A moment bootstrap for the extended Hubbard model on the orthogonal-dimer chain at n = 13/8

Spin-½ electrons move on an infinite one-dimensional lattice with sites A, B, C and D in each cell. Each cell's bonds, with the far end's cell offset in brackets, are of three types:
  α (sides): A–B, A–C, B–D, C–D
  β (dimers): B–C
  γ (dimers): D–A(1)
Each site has three bonds.

  H = Σ_bonds [−t T_ij + V n_i n_j] + Σ_sites U d_i,

with T_ij = Σ_σ (c†_iσ c_jσ + h.c.), n_i = n_i↑ + n_i↓ and d_i = n_i↑ n_i↓. Here t = 1, V = 3 and U = 16. There are n = 13/8 electrons per site, or 13/2 per cell, and e is the ground-state energy per site. Which families of operators raise the lower bound on e most?

Bounds on e are rounded outwards (lower ones down, upper ones up), and a tiny safety margin can shift even round values. Gaps and percentages come from the rounded bounds.

For any operators O_a, the matrix ⟨O_a† O_b⟩ is positive semidefinite. The expectation values (moments) of a ground state averaged over the symmetries of H obey this. So the least energy of all symmetric moments that do, and that have the given density, is a lower bound, which a sum of squares certifies. Sites are named by position, so B1 is site B of cell 1. The equations of motion
  [c↑(A1), H] = −[c↑(D0) + c↑(B1) + c↑(C1)] + 16 n↓(A1) c↑(A1) + 3 [n(D0) + n(B1) + n(C1)] c↑(A1),
  [c↑(B0), H] = −[c↑(A0) + c↑(C0) + c↑(D0)] + 16 n↓(B0) c↑(B0) + 3 [n(A0) + n(C0) + n(D0)] c↑(B0)
suggest which O to try.

Positive density matrices on single bonds, kept throughout, give e ≥ 20.1249. At that optimum the amplitudes g = ⟨c†_i↑ c_j↑⟩ around site A have Σg² = 3 × 0.1875² ≈ 0.105, within Pauli's limit ⟨n↑⟩(1 − ⟨n↑⟩) = 0.813 × 0.187 ≈ 0.152. Operators are taken from windows: those of radius 0 to 5, counted in bonds, around the site A0 hold 1, 4, 7, 9, 12 and 15 sites. Taking as O every c_i and c†_i in the largest window gives 20.5009. That optimum has Σg² = 2 × 0.165² + 0.214² ≈ 0.100. The site is empty, spin up, spin down or doubly occupied with probabilities 0, 0.250, 0.250 and 0.500, for which Cauchy–Schwarz allows 0.250(√0 + √0.500)² ≈ 0.125. Adding b_iσ = (2n_i,−σ − 1)c_iσ gives 20.5548. With windows of radius 0, 1, 2, 3 and 5 this bound is 20.1249, 20.4178, 20.5293, 20.5421 and 20.5548.

Upper bounds come from trial states. Uncorrelated sites, filled at random so as to minimize just the on-site terms, have energy 2801/128. A Hartree–Fock state in a doubled cell (local spins up to 0.42, a net spin of 0.10 per site, densities that differ by up to 0.76 on equivalent sites) gives e ≤ 20.9407. Matrix-product states of bond dimension 16 and 100 give e ≤ 20.9210 and 20.9209. A gap is the distance from a lower bound to 20.9209, relative to the energy 2801/128 − 20.9209 ≈ 0.9619 gained over the uncorrelated sites.

Each round now tries every remaining family and keeps the best. One-site operators fill the window of radius 2, and the others that of radius 1, which has 4 bonds. Here a pair i, j is a bond; a triple i, j, k is any three connected sites; l is two bonds from i; ñ_i = n_i − 1; S is the spin. Adjoints and all spin components are included. The 3-site ρ is the density matrix of the sites A0 B0 C0, A0 B0 D0 and B0 D0 A1. A ground state also has ⟨[H, O]⟩ = 0, which is tried for number-conserving O of low degree whose equation needs no new moments. Each entry is the rise of the rounded lower bound, in percent of the distance 0.3661 from 20.5548 to the upper bound, and 0 stands for anything under 0.05.
family | new moments at first | round 1 | round 2 | round 3 | round 4 | round 5 | round 6
{n_i, n_i², S_i, c†_i c_j} | 64 | 43.9 | 11.9 | 2.1 | 2.5 | kept | kept
{c_i c_i, c_i c_j} | 23 | 0.8 | 1.3 | 0.6 | 0.1 | 0 | 0
ñ_i c_j | 96 | 46.3 | kept | kept | kept | kept | kept
S_i c_j | 99 | 17.1 | 21.6 | 4.0 | kept | kept | kept
c†_i c_j c_j | 98 | 0 | 4.2 | 2.1 | 2.2 | 1.6 | kept
S_i S_j | 6 | 0 | 0 | 0 | 0 | 0.4 | 0.4
{c†_i b_j, b†_i b_j} | 59 | 5.4 | 0.6 | 0.2 | 0 | 1.4 | 1.2
S_i b_j | 99 | 17.1 | 19.5 | 2.8 | 0.7 | 0.7 | 0.5
c†_i c_j c_k | 269 | 5.7 | 23.4 | kept | kept | kept | kept
S_i c_l | 58 | 0 | 0.6 | 0.8 | 0.1 | 0.3 | 0.2
3-site ρ | 163 | 21.8 | 11.6 | 1.9 | 0.9 | 1.0 | 0.8
⟨[H, O]⟩ = 0 | 0 | no equations | 0.4 | 0.9 | 0.7 | 0.2 | 0.2
Once ñ_i c_j is in, the gain from c†_i c_j c_k grows from 5.7% to 23.4%. Most of what {n_i, n_i², S_i, c†_i c_j} offered in round 1 is also supplied by ñ_i c_j. Most of what S_i c_j offered in round 2 is also supplied by c†_i c_j c_k.

In the ladder each row adds to those above it. The last columns are some uncertified means at one optimum. Sums and limits use their unrounded values.
added | moments | largest matrix | seconds for this solve alone | lower bound | gap | d_i on A and D | d_i on B and C | T_ij on β | n_i n_j on β | n_i n_j on γ | Σg² | its Cauchy–Schwarz limit
bonds only | 30 | 4 | <0.1 | 20.1249 | 83% | 0.625 | 0.625 | 0.750 | 2.500 | 2.500 | 0.105 | 0.117
c_i | 50 | 15 | <0.1 | 20.5009 | 44% | 0.500 | 0.750 | −0.500 | 3.000 | 2.000 | 0.100 | 0.125
b_i | 99 | 30 | <0.1 | 20.5548 | 38% | 0.500 | 0.750 | −0.386 | 3.000 | 2.000 | 0.084 | 0.125
ñ_i c_j | 195 | 38 | <0.1 | 20.7242 | 20% | 0.533 | 0.718 | −0.199 | 2.922 | 2.140 | 0.056 | 0.130
c†_i c_j c_k | 471 | 56 | 0.3 | 20.8100 | 12% | 0.538 | 0.712 | −0.110 | 2.886 | 2.209 | 0.048 | 0.132
S_i c_j | 552 | 64 | 0.5 | 20.8248 | 10% | 0.534 | 0.717 | −0.129 | 2.903 | 2.194 | 0.045 | 0.133
{n_i, n_i², S_i, c†_i c_j} | 591 | 64 | 0.5 | 20.8340 | 9.0% | 0.545 | 0.706 | −0.077 | 2.875 | 2.221 | 0.046 | 0.133
c†_i c_j c_j | 672 | 72 | 0.7 | 20.8400 | 8.4% | 0.547 | 0.704 | −0.084 | 2.870 | 2.230 | 0.045 | 0.133
{c†_i b_j, b†_i b_j} | 770 | 72 | 1 | 20.8443 | 8.0% | 0.543 | 0.707 | −0.102 | 2.890 | 2.216 | 0.047 | 0.134
all the others at once | 980 | 84 | 2 | 20.8496 | 7.4% | 0.545 | 0.706 | −0.059 | 2.883 | 2.216 | 0.045 | 0.134

From the bound 20.8443 after round 6, leaving out ñ_i c_j costs 0.0425; c_i costs 0.0238; b_i costs 0.0194; c†_i c_j c_k costs 0.0155; {n_i, n_i², S_i, c†_i c_j} costs 0.0116; S_i c_j costs 0.0106; c†_i c_j c_j costs 0.0053; {c†_i b_j, b†_i b_j} costs 0.0043.

The gap 0.0713 of the best bound splits among the terms of H by the difference of their uncertified means:
term | coefficient per site | mean in the bound | in the best trial state | part of the gap
d_i on A and D | 8 | 0.5452 | 0.5679 | 0.182
d_i on B and C | 8 | 0.7059 | 0.6829 | −0.184
T_ij on α bonds | −1 | 0.4376 | 0.2546 | 0.183
n_i n_j on α bonds | 3 | 2.5289 | 2.5415 | 0.038
T_ij on β bonds | −0.25 | −0.0592 | 0.3831 | −0.111
n_i n_j on β bonds | 0.75 | 2.8825 | 2.7526 | −0.097
T_ij on γ bonds | −0.25 | 0.5856 | 0.5095 | 0.019
n_i n_j on γ bonds | 0.75 | 2.2159 | 2.2708 | 0.041

Result: 20.8496 ≤ e ≤ 20.9209, a gap of 7.4%. The best mean-field energy found, 20.9407, is too high by 0.0198 to 0.0911.